Testing whether energies add for a sech-type well on the line

(a) A particle on the line has H = −d²/dx² + V with V = −12 sech⁴x − 4 sech⁶x (ħ²/2m = 1). E₀ is its lowest energy. The ground state has no node, so work among even states. Put y = sech²x ∈ (0, 1], so that y′ = −2y tanh x, tanh²x = 1 − y and V = −12y² − 4y³. Let e₁ and e₂ be the corresponding energies with V replaced by V₁ = −4y³ and by V₂ = −12y². Prove or refute the claim E₀ ≥ e₁ + e₂.
(b) As in (a), with V = −12 sech⁴x − 16 sech⁶x (which becomes −12y² − 16y³), V₁ = −12y² and V₂ = −16y³.

Bounds are rounded outwards (lower ones down, upper ones up). Percentages and bounds on e₁ + e₂ come from the rounded numbers as printed.

(a) Adding the two Hamiltonians counts the kinetic energy twice, so the claim is not automatic. For real W(x), integrating ‖ψ′ + Wψ‖² by parts gives H = A†A + U, with A = d/dx + W and U = V + W′ − W². As A†A ≥ 0, H ≥ inf U, and a number lies under U if the difference can be written with no negative term.

For V₁. With W = ay tanh x, U = −2ay + (3a − a²)y² + (a² − 4)y³, and inf U is largest near a = 2.12. For W = 2y tanh x,
  W′ = 6y² − 4y and W² = 4y² − 4y³
  U = 2y² − 4y
  U + 2 = 2 − 4y + 2y² = 2(1 − y)² ≥ 0
so e₁ ≥ −2.

For V₂. With W = (a + by) tanh x, U = −a² + (a² − 2ab + a − 2b)y + (2ab − b² + 3b − 12)y² + b²y³, and inf U is largest near a = 2.82 and b = 1.24. For W = (45/16 + 5y/4) tanh x,
  W′ = 5y/16 + 15y²/4 and W² = 2025/256 − 225y/256 − 175y²/32 − 25y³/16
  U = −2025/256 + 305y/256 − 89y²/32 + 25y³/16
  U + 199/25 = 319/6400 + 305y/256 − 89y²/32 + 25y³/16 = (25/16)y(y − 89/100)² + (319/6400 − 37y/800) ≥ 0
so e₂ ≥ −199/25 = −7.96.

For V. The state ψ = (sech x)^a has ⟨yⁿ⁺¹⟩/⟨yⁿ⟩ = 2(a + n)/(2a + 2n + 1), and kinetic energy a²/(2a + 1). So ⟨H⟩ = a²/(2a + 1) − 48a(a + 1)/((2a + 1)(2a + 3)) − 32a(a + 1)(a + 2)/((2a + 1)(2a + 3)(2a + 5)), which has a minimum near a = 4.63, and a = 5 gives E₀ ≤ 25/11 − 1440/143 − 448/143 = −1563/143 < −10.93.

So E₀ ≤ −10.93 < −9.96 ≤ e₁ + e₂, and the claim is false. Numerically (uncertified) e₁ ≈ −1.658, e₂ ≈ −7.931 and E₀ ≈ −10.949, so the sum is off by 27% of the zero-point energy (5.05).

(b) For V₁. With W = ay tanh x, U = −2ay + (−a² + 3a − 12)y² + a²y³, and inf U is largest near a = 3.76. For W = 4y tanh x,
  W′ = 12y² − 8y and W² = 16y² − 16y³
  U = −8y − 16y² + 16y³
  U + 69/8 = 69/8 − 8y − 16y² + 16y³ = 16y(y − 7/8)² + 12(y − 27/32)² + 21/256 ≥ 0
so e₁ ≥ −69/8 > −8.63.

For V₂. With W = ay tanh x, U = −2ay + (3a − a²)y² + (a² − 16)y³, and inf U is largest near a = 5.49. For W = (11y/2) tanh x,
  W′ = 33y²/2 − 11y and W² = 121y²/4 − 121y³/4
  U = −11y − 55y²/4 + 57y³/4
  U + 43/4 = 43/4 − 11y − 55y²/4 + 57y³/4 = (y − 11/12)²(99/8 + 57y/4) + (45/128 − 55y/192) ≥ 0
so e₂ ≥ −43/4 = −10.75.

For V. The state ψ = (sech x)^a has ⟨yⁿ⁺¹⟩/⟨yⁿ⟩ = 2(a + n)/(2a + 2n + 1), and kinetic energy a²/(2a + 1). So ⟨H⟩ = a²/(2a + 1) − 48a(a + 1)/((2a + 1)(2a + 3)) − 128a(a + 1)(a + 2)/((2a + 1)(2a + 3)(2a + 5)), which has a minimum near a = 6.85, and a = 7 gives E₀ ≤ 49/15 − 896/85 − 21504/1615 = −99757/4845 < −20.58.

So E₀ ≤ −20.58 < −19.38 ≤ e₁ + e₂, and the claim is false. Numerically (uncertified) e₁ ≈ −7.931, e₂ ≈ −10.276 and E₀ ≈ −20.601, so the sum is off by 32% of the zero-point energy (7.40).